Error bounds on the number of promoted electrons in 1,4-dioxin

1,4-Dioxin, C₄H₄O₂, is the planar ring O–CH–CH–O–CH–CH, numbered 1 to 6 in that order. The ring atoms lie on a circle in the yz plane, with z pointing from its centre to O1 and numbers increasing from +z towards +y, and outside bonds are radial. Its bonds, and their symmetric copies, are O1–C2 = 1.37, C2–C3 = 1.34 and C–H = 1.09 Å. Ĥ is the Coulomb Hamiltonian of 8 π electrons (36 more are frozen) in 6 orbitals: π₁² π₂² π₃² π₄² of Hartree–Fock (RHF) in cc-pVDZ, and the 2 virtual π combinations closest to the STO-3G space. Its rounded integrals define a finite-basis problem, not the continuum one. Energies are in mEh, with totals counted from E(RHF) = −303.454 Eh. The Fock levels are π₁ −643 (30% each on O1 and O4), π₂ −576 (43% each on O1 and O4), π₃ −397, π₄ −287 (20% each on O1 and O4), π₅ 248 and π₆ 340. Percentages are uncertified weights of orbitals on atoms and, below, of vectors in excitations i → a of the RHF determinant (only the largest are listed).

ψ is the lowest of 33 ¹Ag states (in D₂h), and A is the number of promoted electrons, the total occupation of the orbitals that RHF leaves empty. Operators are projected on these states. Atomic orbitals are the valence STO-3G functions, projected on the active orbitals and Löwdin-orthogonalized. Enclose ⟨A⟩ in ψ from the means E, a and standard deviations σ, Δ of Ĥ, A in trial states φ: Ritz vectors in the Hartree–Fock determinant's Krylov spaces. A sharp floor under the second level may be used. Bounds are rounded outwards. Widths are taken from the printed bounds; other table entries, intermediate steps and diagnostics use unrounded values.

As an exception, ratios quoted in the text come from the printed numbers. Bounds on sin θ are rounded up, and the worst-case cos θ down.

The one-electron matrix of A has the rounded eigenvalues 0 (×4), 1 (×2). Filling the unrounded ones from either end with 4 pairs gives A₋ = 0 ≤ A ≤ A₊ = 4. The determinant is an eigenstate of A, with Δ = 0, and its σ² = 207² is 35% π₃ π₄ → π₅ π₆, 15% π₃² → π₅² and 13% π₄² → π₆². The second ¹Ag level (44% π₄² → π₅²), rounded down, is β = 343. A verified Cholesky factorization of Ĥ − β plus a rank-one term proves that only ψ lies below it (this step needs the whole matrix, and is not timed below).

Write ψ = φ cos θ + χ sin θ, with χ ⊥ φ. Any admixture of levels above β adds to the spread of φ's energy, so (Temple, Eckart) tan θ ≤ σ/(β − E), which for Krylov 2 is 84.99/(343 + 48.9): at worst, sin θ = 0.2120 and cos θ = 0.9772. If B ⪰ 0 has mean b in φ, Cauchy–Schwarz gives ⟨B⟩ ≥ ⟨ψ|B|φ⟩²/b ≥ (b cos θ − Δ sin θ)²/b for a positive bracket (Weinhold). Here a = 0.106 and Δ = 0.4483. For B = A the bracket is 0.106×0.9772 − 0.4483×0.2120 = 0.009, which adds next to nothing to A₋. For B = 4 − A the bracket is 3.894×0.9772 − 0.4483×0.2120 = 3.710, so ⟨A⟩ ≤ 4 − 3.710²/3.894 ≈ 0.47.

The same steps for each trial state, with the milliseconds taken to find it, give:
φ | dimension | ms | E | σ | a | Δ | sin θ ≤ | lower | upper
RHF | 1 | <0.1 | 0.0 | 207 | 0.000 | 0 | 0.516 | A₋ | 1.07
Krylov 2 | 2 | 0.3 | −48.9 | 85.0 | 0.106 | 0.448 | 0.212 | A₋ | 0.47
Krylov 4 | 4 | 0.6 | −54.2 | 14.2 | 0.139 | 0.519 | 0.0357 | 0.104 | 0.182
Krylov 6 | 6 | 0.9 | −54.3 | 1.91 | 0.141 | 0.522 | 0.00481 | 0.136 | 0.147
Krylov 8 | 8 | 1 | −54.3 | 0.573 | 0.1412 | 0.522 | 0.00145 | 0.1396 | 0.1427
Krylov 12 | 12 | 2 | −54.3 | 0.0133 | 0.141179 | 0.522 | 3.35×10⁻⁵ | 0.141143 | 0.141214

Every other configuration has A ≥ 1, so the RHF determinant has a weight of at least 0.858786 in ψ. The width at Krylov 12 is 0.050% of 0.141, the distance from RHF's 0 to the uncertified true 0.141.

Diagonalization (uncertified) gives E₀ = −54.34 and ⟨A⟩ = 0.1411788, and locates the slack. For some of the trial states, the table compares the bound on sin θ that an exact E₀ would allow with the true value, and then shows what the error χ is made of and how much it changes ⟨A⟩:
φ | E − E₀ | Eckart's √((E − E₀)/(β − E₀)) | true sin θ | χ | cosine of χ and (A − a)φ | linear term, sin 2θ ⟨χ, Aφ⟩ | ⟨A⟩ − a
Krylov 2 | 5.5 | 0.12 | 0.075 | 77% doubles | 0.33 | 0.022 | 0.035
Krylov 4 | 0.18 | 0.021 | 0.014 | 90% doubles | 0.096 | 0.0014 | 0.0019
Krylov 6 | 0.0035 | 0.0030 | 0.0024 | 91% doubles | 0.024 | 6.1×10⁻⁵ | 7.2×10⁻⁵
Krylov 8 | 0.00034 | 0.00094 | 0.00079 | 91% doubles | 0.018 | 1.5×10⁻⁵ | 1.6×10⁻⁵

At Krylov 4, the bound on sin θ is 2.5 times the truth: it allows for an error only 397 above E₀, while the root-mean-square excitation is 979.

With Krylov 12's sin θ ≤ 3.35×10⁻⁵, other observables are bounded too:
observable | range | RHF | a | Δ | lower | upper
quadrupole moment Θ_xx, ½Σq(3x² − r²) over all charges q, about the centre of nuclear charge (in ea₀²) | [−5.07, 0.02] | −4.8048 | −4.663572 | 0.684 | −4.663618 | −4.663526
O1–C2 π bond order, ½(u†v + v†u) summed over spin, for their atomic p_x orbitals u and v, averaged over its D₂h images | [−0.71, 0.71] | 0.2375 | 0.238003 | 0.184 | 0.237990 | 0.238016